An electron and a repulsive charge in a spherical cavity: Temple and Lehmann bounds

In effective atomic units, H = −½∇² + 1/r acts in the 3D continuum region r < 5, with ψ = 0 at r = 5. Enclose E, the lowest level with ℓ = 3. Levels are counted within that sector.

Bounds, including intermediate ones, are rounded outwards (lower ones down, upper ones up). Gaps and percentages come from the printed numbers.

If E < ρ ≤ E₂, the second level, then (H − E)(H − ρ) ≥ 0. That gives Temple's E ≥ ⟨H⟩ − variance/(ρ − ⟨H⟩) whenever ⟨H⟩ < ρ. Since 1/r ≥ 0.2, and the second level without it is at least 2.17, E₂ ≥ 2.370. Rounding down, take ρ = 2.3.

Put r = 5x and write the radial function as r³ f(x). On 0 < x < 1,
  Hf = [−x f″ − 8f′ + 10f]/(50x).
The measure is x⁸ dx, and f needs f(1) = 0. The first three basis functions are
  f₁ = 1 − x,  Hf₁ = (9/25)/x − 1/5
  f₂ = x − x²,  Hf₂ = −(4/25)/x + 14/25 − (1/5)x
  f₃ = x² − x³,  Hf₃ = −9/25 + (4/5)x − (1/5)x²
i, j | ⟨fᵢ, fⱼ⟩ | ⟨fᵢ, Hfⱼ⟩ | ⟨Hfᵢ, Hfⱼ⟩
1, 1 | 1/495 | 1/360 | 781/157500
1, 2 | 1/660 | 3/1375 | 713/157500
2, 2 | 1/858 | 89/49500 | 1927/433125
1, 3 | 1/858 | 29/16500 | 233/55000
2, 3 | 1/1092 | 323/214500 | 217/49500
3, 3 | 1/1365 | 391/300300 | 1202/268125

Alone, f₁ has ⟨H⟩ = 11/8 ≈ 1.375 and variance 0.5639. Subtracting 0.5639/0.925 ≈ 0.610 gives E ≥ 0.765.
The 2×2 secular equation 3750ε² − 16450ε + 14911 = 0 has roots 1.2799 and 3.1069 (rounded up), so E ≤ 1.2799. Lehmann's vector, which maximizes the Temple bound, is near
  f = 5f₁ − 4f₂ = 5 − 9x + 4x²,
  Hf = (61/25)/x − 81/25 + (4/5)x,
with ⟨H⟩ = 14079/11000 ≈ 1.279909 and variance 0.0084769. Subtracting 0.0084769/1.0201 ≈ 0.008310 gives E ≥ 1.27159.
The 3×3 secular equation 75000ε³ − 729625ε² + 1940120ε − 1443988 = 0 has roots 1.2773, 2.5580 and 5.8932 (rounded up), so E ≤ 1.2773. Lehmann's vector is near
  f = 11f₁ − 3f₂ − 5f₃ = 11 − 14x − 2x² + 5x³,
  Hf = (111/25)/x − 52/25 − (17/5)x + x²,
with ⟨H⟩ = 835001/653300 ≈ 1.27813 and variance 0.005422. Subtracting 0.005422/1.022 ≈ 0.00531 gives E ≥ 1.27282.

More polynomials close the gap, which is given relative to Δ = E₂ − E ≈ 1.26:
functions | Ritz upper | Temple with Ritz's vector | Lehmann lower | gap/Δ | seconds
1 | 1.38 | 0.76 | 0.76 | 0.49 | 0.001
2 | 1.2799 | 1.2706 | 1.2721 | 0.0062 | 0.002
3 | 1.2773 | 1.2649 | 1.2729 | 0.0035 | 0.004
4 | 1.276423 | 1.276306 | 1.276352 | 5.6e-5 | 0.005
6 | 1.27640987 | 1.27640931 | 1.27640956 | 2.5e-7 | 0.006
8 | 1.27640983955 | 1.27640983845 | 1.27640983904 | 4.0e-10 | 0.01

The lower bound that each floor gives, with three functions (the last is min Hψ/ψ for a polynomial with one node):
floor | ρ | Lehmann
potential's minimum | 2.37 | 1.27325
local energy | 2.53 | 1.27385
At ρ = 2.3, raising the lower bound from 1.2729 to 1.27640983904 closes 80% of the 3-function gap.

Local-energy bounds on the same level as the outer wall moves:
outer wall's r | lower | upper
3.5 | 2.4227 | 2.4228
4.5 | 1.5391 | 1.5392
5 | 1.2764 | 1.2765
6.5 | 0.8077 | 0.8078